A strict-correlation bound on the ground state of three electrons hopping on 10 sites of a honeycomb lattice

A finite lattice model has three spin-polarized electrons, at most one per site. Along two unit vectors at 60°, the sites are A (1,0), B (2,0), C (0,1), D (2,1), E (0,2), F (1,2), G (3,2), H (1,3), J (2,3), K (0,4):

   A B
  C   D
   E F   G
      H J
     K

The Coulomb pair energy 100/r is rounded to w = 100, 58, 50, 38, 33, 29, 28 at squared distances r² = 1, 3, 4, 7, 9, 12, 13. An attraction −w to each of B and G (−140 on the site itself) gives the rounded site energies v = A −129, B −178, C −86, D −158, E −83, F −108, G −178, H −96, J −133, K −67. With n_i counting the particles on site i, the Hamiltonian is Ĥ = T + Σ v_i n_i + W, where W is the total repulsion and T hops with amplitude −t = −30 along the bonds AB, AC, BD, CE, DF, EF, FH, GJ, HJ, HK. E₀ is its lowest eigenvalue.

Bounds are rounded outwards (lower ones down, upper ones up). Gaps come from the printed numbers.

The pair energies are
    B   C   D   E   F  G   H   J   K
A 100 100  58  58  50 29  33  28  28
B      58 100  50  58 38  38  33  29
C          50 100  58 28  38  29  33
D              58 100 58  58  50  38
E                 100 33  58  38  50
F                     50 100  58  58
G                         58 100  38
H                            100 100
J                                 58

Upper bounds. Without hopping, the best configuration (list of occupied sites) is ADG, with repulsion 58 + 29 + 58 = 145 and site energy −465, so E₀ ≤ −320. A trial vector from diagonalizing 120 states gives E₀ ≤ −418.65, with ⟨n⟩ = A 0.28, B 0.65, C 0.02, D 0.22, E 0.11, F 0.38, G 0.82, H 0.24, J 0.21, K 0.06 (rounding makes them total 2.99). Gaps are relative to the 98.65 that hopping gains.

Lower bounds. For any potential u, Ĥ = (T + Σ (v_i + u_i) n_i) + (W − Σ u_i n_i). The first part describes free fermions, and is at least the sum of its lowest filled levels, which are rounded down here. The second is classical, and is at least its minimum over the 120 configurations.
1. Take u = 0. The filled levels sum to −211.37 − 195.49 − 165.63 = −572.49. The classical minimum is 95, at AGK. So E₀ ≥ −477.49 (gap 60%).
2. Take u = −v, which leaves bare hopping. The filled levels sum to −66.43 − 50.26 − 30.00 = −146.69. The classical minimum is 145 − 465 = −320, at ADG. So E₀ ≥ −466.69 (gap 49%).
3. Take the mean field of the trial occupations, Σ_{j≠i} w_ij ⟨n_j⟩, rounded and shifted: u = (38, 22, 44, 95, 47, 61, 0, 60, 71, 25). The filled levels sum to −185.69 − 176.16 − 103.92 = −465.77. The classical minimum is 129 − 210 = −81, at CDJ. So E₀ ≥ −546.77 (gap 130%).
4. Maximize over u, which is Kohn–Sham theory with the strictly correlated functional, and round: u = (21, 38, 12, 57, 16, 41, 50, 29, 41, 0). The filled levels sum to −172.13 − 149.50 − 126.39 = −448.02. The classical minimum is 145 − 128 = 17, at ADG (tied with ADJ, AFG, BEG, BFG, BGH, BGK and CDG). So E₀ ≥ −431.02 (gap 13%).

Before u is rounded, mixtures of the free ground states and of the classical minima share one density, A 0.34, B 0.62, C 0.04, D 0.36, E 0.06, F 0.32, G 0.70, H 0.22, J 0.30, K 0.05 (uncertified; rounding makes them total 3.01). The determinant of the filled levels is itself a trial state, with energy at most −414.1. The gap of 12.37 has two sources: the trial vector lies 3.07 above step 4's sum of levels and 9.30 above its classical minimum. Eight of the vector's likeliest configurations are
configuration | repulsion W | Σu | W − Σu above its minimum | probability
BFG | 58 + 38 + 50 = 146 | 129 | 0 | 0.200
BGH | 38 + 38 + 58 = 134 | 117 | 0 | 0.142
AFG | 50 + 29 + 50 = 129 | 112 | 0 | 0.080
BEG | 50 + 38 + 33 = 121 | 104 | 0 | 0.064
BDG | 100 + 38 + 58 = 196 | 145 | 34 | 0.062
ADG | 58 + 29 + 58 = 145 | 128 | 0 | 0.057
BFJ | 58 + 33 + 58 = 149 | 120 | 12 | 0.049
AGH | 29 + 33 + 58 = 120 | 100 | 3 | 0.048

Changing the hopping, with u optimized anew and each gap relative to that hopping's gain:
t | E₀ ≥, with u = 0 | E₀ ≥, best u | E₀ ≤ | gap
2 | −419.3 | −325.12 | −322.78 | 84%
5 | −420.6 | −334.87 | −330.16 | 46%
20 | −445.5 | −390.33 | −379.49 | 18%
30 | −477.5 | −431.02 | −418.65 | 13%
50 | −558.9 | −517.12 | −503.85 | 7.2%
200 | −1266.2 | −1227.07 | −1210.69 | 1.8%